Ground state of 9 particles with the Coulomb repulsion 1/r on a ring torus

9 identical classical particles lie on the torus (ρ − 3)² + z² = 1 (ρ is the distance from the z axis). Each of the 36 pairs adds v = 1/r, with r the straight-line distance. Enclose the lowest energy E₀ over all configurations.

Bounds are rounded outwards (lower ones down, upper ones up). Gaps come from the printed bounds.

The tangent in r² at r = 6 gives v ≥ 0.25 − 0.0023149r² (rounded outwards). All points lie in a ball of squared radius 16, so Σ_pairs r² ≤ 1296, and E₀ ≥ 5.99. A regular 9-gon at ρ = 4 has the distances 2.736, 5.142, 6.928, 7.878. Unrounded, they give v = 0.365476, 0.194465, 0.144338, 0.126928, so E₀ ≤ 7.48087.

The best of 600 numerical descents (point group D9h), with its particles grouped by place on the meridian, and with distances and energies from the unrounded positions:
particles | ρ | z | azimuths φ (°) | nearest r | Σv within
9 | 4 | 0 | 0 40 80 120 160 200 240 280 320 | 2.736 | 7.480862
The total, verified and rounded up, gives E₀ ≤ 7.48087.

Let K(x, x′) = Σ_m K_m(s, s′) cos m(φ − φ′), s being the place on the meridian. If each K_m is a positive semidefinite form in a few functions of s, then Σ_ij K, with i = j included, is a sum of squares. Subtracting it and sharing the one-body terms among the pairs gives E₀ ≥ 36 min [v − 2K(x, x′) + W(x) + W(x′)] with W = −K(x, x)/8. With functions adapted to the trial configuration above, a semidefinite program picks K at sampled positions, and the minimum is then bounded rigorously on small cells that cover all positions. Its dual, the relaxed optimum, is a pair distribution that no configuration need have. The table gives its (uncertified) particle count and mean z. Gaps are relative to 9a|v′(a)| = 3.28, with a = 2.74 the median nearest distance.
functions for m = 0, 1, … | relaxed optimum | lower bound | gap | seconds
2 1 1 | 9 at ≈0 | 6.711 | 23% | 6.4
4 2 1 1 | 9 at 0.01 | 7.098 | 12% | 5.7
4 3 3 2 1 1 1 | 9 at ≈0 | 7.4651 | 0.48% | 7.1
6 5 5 3 3 2 2 1 1 | 9 at ≈0 | 7.48050 | 0.011% | 9.6

A harmonic costs nothing on a thin ring where its own sum vanishes. On the trial's largest row, the unrounded angles give Σ_ij cos m(φ − φ′) = 0 for m = 1 to 8. Most of the best kernel's gap of 0.00037 is lost in passing from sampled positions to whole cells.

In all, 7.48050 ≤ E₀ ≤ 7.48087, a gap of 0.011% against the tangent's 45%.